A ladder of bounds on the lowest ¹A₁, ³B₁ and ¹B₁ levels of Li₂H₂⁶⁺ (butterfly, R = 1.25 bohr)

Two electrons move in the continuum around fixed nuclei: two equilateral triangles of side R share the edge Li(1)–Li(2) and have their tips at H(1) and H(2), with a dihedral angle of 120°, where R = 1.25. In atomic units Ĥ = h₁ + h₂ + 1/r₁₂, with h = −∇²/2 − 3/r_Li(1) − 3/r_Li(2) − 1/r_H(1) − 1/r_H(2). Energies omit the nuclear repulsion, 4·3/1.25 + 9/1.25 + 1/1.875 ≈ 17.333. The point group is C2v, with Li(1) at (0.63, 0, −0.14), Li(2) at (−0.63, 0, −0.14), H(1) at (0, 0.94, 0.41) and H(2) at (0, −0.94, 0.41). In each of the sectors ¹A₁ (totally symmetric), ³B₁ (transforming like x) and ¹B₁, the levels are E₀ ≤ E₁ ≤ …, with each multiplet counted once. Enclose E₀.

Bounds are rounded outwards (lower ones and ρ down, upper ones up). Percentage gaps come from the printed numbers.

The simplest bound unites the centres. With the hydrogen-like g_A = −∇²/2 − 8/r_A, h = (3/8)g_Li(1) + (3/8)g_Li(2) + (1/8)g_H(1) + (1/8)g_H(2), so dropping the repulsion and filling each g's shells gives at least −64 for singlets (1s²) and −40 for triplets (1s 2s). The states of h below −1.5 are counted by the eigenvalues above 1 of its Birman–Schwinger kernel. Expanding that in 2024 Sturmians, with a bound on the rest, shows that eigenvalue number 30 is at most 0.967, so there are only 29: 12×a₁ + 7×b₁ + 7×b₂ + 3×a₂. Gaussian orbitals |i⟩ approximate those, and 4×a₁ + b₂ + a₂ + 2×b₁ more allow for correlation. Bounds on their residuals prove h ≥ Σ eᵢ|i⟩⟨i| − 1.5(1 − P), where P projects on all 37. These are the main ones used below, with their radius about the centre of charge, their mean inverse distance from each kind of centre (which shows where they sit) and their e:

orbital | √⟨r²⟩ | ⟨1/r_Li(1)⟩ | ⟨1/r_H(1)⟩ | e
1a₁ | 0.745 | 1.87 | 0.86 | −9.084
1b₁ | 0.847 | 2.06 | 0.79 | −7.865
2a₁ | 1.14 | 0.97 | 1.00 | −4.976
3a₁ | 1.3 | 1.01 | 0.80 | −4.105
2b₁ | 1.7 | 0.80 | 0.66 | −3.385
3b₁ | 1.8 | 0.77 | 0.53 | −3.170

¹A₁ has 16·17/2 (a₁⊗a₁) + 9·10/2 (b₁⊗b₁) + 8·9/2 (b₂⊗b₂) + 4·5/2 (a₂⊗a₂) = 227 configurations. ³B₁ has 16·9 (a₁⊗b₁) + 8·4 (b₂⊗a₂) = 176 configurations. ¹B₁ has 16·9 (a₁⊗b₁) + 8·4 (b₂⊗a₂) = 176 configurations. Without repulsion a configuration has its bare energy, the sum of its e. A state with an electron outside P is only known to lie above −9.084 − 1.5 = −10.584, a ceiling on every bound from these orbitals. Bazley's projection restores part of the repulsion: by Cauchy–Schwarz, 1/r₁₂ is at least the operator that is (Q r₁₂ Q)⁻¹ on a set Q of configurations and 0 elsewhere, so that replacement lowers every level.

Alone in Q, a configuration is lifted by 1/⟨r₁₂⟩, which is less than its true ⟨1/r₁₂⟩, while the others stay at their bare energies. The lowest few are:

sector | configuration | bare | ⟨r₁₂⟩ | bare + 1/⟨r₁₂⟩ | ⟨1/r₁₂⟩
¹A₁ | (1a₁)² | −9.084 − 9.084 = −18.168 | 0.9473 | −17.11 | 1.42
¹A₁ | (1b₁)² | −7.865 − 7.865 = −15.730 | 1.053 | −14.78 | 1.43
¹A₁ | 1a₁ 2a₁ | −9.084 − 4.976 = −14.060 | 1.227 | −13.25 | 1.05
¹A₁ | 1a₁ 3a₁ | −9.084 − 4.105 = −13.189 | 1.370 | −12.46 | 0.980
³B₁ | 1a₁ 1b₁ | −9.084 − 7.865 = −16.949 | 1.315 | −16.19 | 0.843
³B₁ | 1b₁ 2a₁ | −7.865 − 4.976 = −12.841 | 1.374 | −12.11 | 0.838
³B₁ | 1a₁ 2b₁ | −9.084 − 3.385 = −12.469 | 1.723 | −11.89 | 0.692
³B₁ | 1a₁ 3b₁ | −9.084 − 3.170 = −12.254 | 1.803 | −11.70 | 0.666
¹B₁ | 1a₁ 1b₁ | −9.084 − 7.865 = −16.949 | 0.7015 | −15.52 | 1.93
¹B₁ | 1b₁ 2a₁ | −7.865 − 4.976 = −12.841 | 1.336 | −12.09 | 0.962
¹B₁ | 1a₁ 2b₁ | −9.084 − 3.385 = −12.469 | 1.706 | −11.88 | 0.774
¹B₁ | 1a₁ 3b₁ | −9.084 − 3.170 = −12.254 | 1.789 | −11.70 | 0.741

With Q made of all configurations of the lowest orbitals (30 s in all), each sector's first two levels are bounded as follows:

orbitals | size of Q in ¹A₁ | E₀ ≥ | E₁ ≥ | size of Q in ³B₁ | E₀ ≥ | E₁ ≥ | size of Q in ¹B₁ | E₀ ≥ | E₁ ≥
1 | 1 | −17.113 | −15.730 | 0 | −16.949 | −12.841 | 0 | −16.949 | −12.841
2 | 2 | −17.052 | −14.634 | 1 | −16.189 | −12.841 | 1 | −15.524 | −12.841
3 | 3 | −17.047 | −14.632 | 1 | −16.189 | −12.841 | 1 | −15.524 | −12.841
4 | 5 | −17.040 | −14.627 | 2 | −16.189 | −12.469 | 2 | −15.513 | −12.469
6 | 12 | −17.013 | −14.590 | 4 | −16.164 | −12.469 | 4 | −15.481 | −12.469
9 | 18 | −17.009 | −14.564 | 13 | −16.158 | −12.110 | 13 | −15.444 | −12.099
13 | 34 | −17.004 | −14.561 | 21 | −16.158 | −12.094 | 21 | −15.441 | −12.085
29 | 140 | −16.993 | −14.540 | 105 | −16.150 | −12.086 | 105 | −15.418 | −12.077
33 | 179 | −16.968 | −14.501 | 130 | −16.136 | −12.083 | 130 | −15.385 | −12.072
37 | 227 | −16.950 | −14.446 | 176 | −16.128 | −12.064 | 176 | −15.309 | −12.057

For a normalized ψ of K symmetrized correlated Gaussians, λ = ⟨Ĥ⟩ is an upper bound and r = (Ĥ − λ)ψ is the residual. If λ < ρ ≤ E₁, then (Ĥ − E₀)(Ĥ − ρ) ≥ 0, which gives Temple's E₀ ≥ λ − ‖r‖²/(ρ − λ). Even with half its kinetic energy, h is certified to stay above −14.4. So with T the electrons' kinetic energy and any s > 0, Ĥ + c ≥ (T + s)/2 for c = 28.8 + s/2. Dividing the product by Ĥ + c discounts the residual's short wavelengths, and gives the weighted bound E₀ ≥ λ − μ(ρ + c)/(ρ − λ) for a certified μ ≥ 2⟨r|(T + s)⁻¹|r⟩. Both norms are rounded up far enough to cover the rounding of λ.

¹A₁ has ρ = −14.446, s = 5 and c = 31.3:

K | λ | ‖r‖² | μ | Temple's bound | weighted bound | seconds
2 | −16.595 | 37.2 | 0.518 | −34.0 | −20.658 | 0.1
4 | −16.800 | 26.0 | 0.180 | −27.9 | −18.089 | 0.3
8 | −16.862 | 19.1 | 0.0572 | −24.77 | −17.262 | 0.6
16 | −16.8828 | 9.05 | 0.0114 | −20.60 | −16.9617 | 1.4
32 | −16.88683 | 4.10 | 0.00138 | −18.57 | −16.89636 | 3.4
64 | −16.88730 | 1.33 | 0.000157 | −17.433 | −16.88839 | 11
128 | −16.887360 | 0.620 | 1.53×10⁻⁵ | −17.142 | −16.887466 | 40

In the last row ρ − λ = 2.441360, so the weighted bound subtracts 1.53×10⁻⁵·16.854/2.441360 ≤ 0.000106.

³B₁ has ρ = −12.064, s = 5 and c = 31.3:

K | λ | ‖r‖² | μ | Temple's bound | weighted bound | seconds
2 | −15.905 | 45.6 | 0.421 | −27.8 | −18.014 | 0.2
4 | −16.051 | 28.3 | 0.112 | −23.15 | −16.592 | 0.4
8 | −16.092 | 13.6 | 0.0257 | −19.47 | −16.215 | 0.8
16 | −16.1027 | 6.21 | 0.00527 | −17.65 | −16.1279 | 1.5
32 | −16.10464 | 3.74 | 0.000625 | −17.031 | −16.10762 | 3.8
64 | −16.104858 | 1.30 | 6.23×10⁻⁵ | −16.427 | −16.105155 | 13
128 | −16.1048789 | 0.557 | 6.97×10⁻⁶ | −16.243 | −16.1049121 | 40

In the last row ρ − λ = 4.0408789, so the weighted bound subtracts 6.97×10⁻⁶·19.236/4.0408789 ≤ 0.0000332.

¹B₁ has ρ = −12.057, s = 5 and c = 31.3:

K | λ | ‖r‖² | μ | Temple's bound | weighted bound | seconds
2 | −14.935 | 38.8 | 0.397 | −28.5 | −17.590 | 0.1
4 | −15.068 | 26.0 | 0.146 | −23.71 | −16.002 | 0.3
8 | −15.116 | 12.6 | 0.0496 | −19.24 | −15.429 | 0.5
16 | −15.1380 | 8.14 | 0.0109 | −17.78 | −15.2061 | 1.4
32 | −15.14222 | 3.61 | 0.00145 | −16.32 | −15.15127 | 3.5
64 | −15.142763 | 1.75 | 0.000154 | −15.710 | −15.143724 | 11
128 | −15.1428173 | 0.520 | 1.56×10⁻⁵ | −15.312 | −15.1429146 | 38

In the last row ρ − λ = 3.0858173, so the weighted bound subtracts 1.56×10⁻⁵·19.243/3.0858173 ≤ 0.0000973.

Here are the lower bounds together. In brackets is each one's gap to the best upper bound, relative to the ionization energy (the ion's ground energy, from a separate trial function, less this level's upper bound: −9.078 + 16.887 = 7.809 for ¹A₁, −9.078 + 16.104 = 7.026 for ³B₁, −9.078 + 15.142 = 6.064 for ¹B₁).

method | ¹A₁ | ³B₁ | ¹B₁
united centres | −64 (603%) | −40 (340%) | −64 (806%)
bare | −18.168 (16%) | −16.949 (12%) | −16.949 (30%)
Bazley, one configuration | −17.113 (2.9%) | −16.189 (1.2%) | −15.524 (6.3%)
Bazley, 37 orbitals | −16.950 (0.80%) | −16.128 (0.33%) | −15.309 (2.7%)
Temple | −17.142 (3.3%) | −16.243 (2.0%) | −15.312 (2.8%)
weighted | −16.887466 (0.0014%) | −16.1049121 (0.00047%) | −15.1429146 (0.0016%)
E₀ ∈ | [−16.887466, −16.887360] | [−16.1049121, −16.1048789] | [−15.1429146, −15.1428173]

³B₁ − ¹A₁ is in [0.7824479, 0.7825871], and the first row whose bound on ³B₁ proves that order is "Bazley, one configuration". ¹B₁ − ¹A₁ is in [1.7444454, 1.7446487], and the first row whose bound on ¹B₁ proves that order is "Bazley, one configuration". Adding at least 17.333 for the centres puts ¹A₁ above 0.445, at least 9.445 above separated ground-state Li²⁺ + Li²⁺ + H⁺ + H⁺ (−9/2 − 9/2 = −9). Adding at least 17.333 for the centres puts ³B₁ above 1.228, at least 10.228 above separated ground-state Li²⁺ + Li²⁺ + H⁺ + H⁺. The lowest triplet is ³B₁, as the same methods give ³B₂ ≥ −13.500, ³A₁ ≥ −13.256 and ³A₂ ≥ −12.285. The last trial functions have these means, which are not bounds (Σ runs over the electrons, and equivalent centres are averaged):

state | kinetic energy | r₁₂ | 1/r₁₂ | Σ1/r_Li(1) | Σ1/r_H(1)
¹A₁ | 7.538 | 1.11 | 1.141 | 3.688 | 1.718
³B₁ | 9.784 | 1.35 | 0.818 | 3.904 | 1.641
¹B₁ | 8.480 | 0.805 | 1.659 | 3.659 | 1.663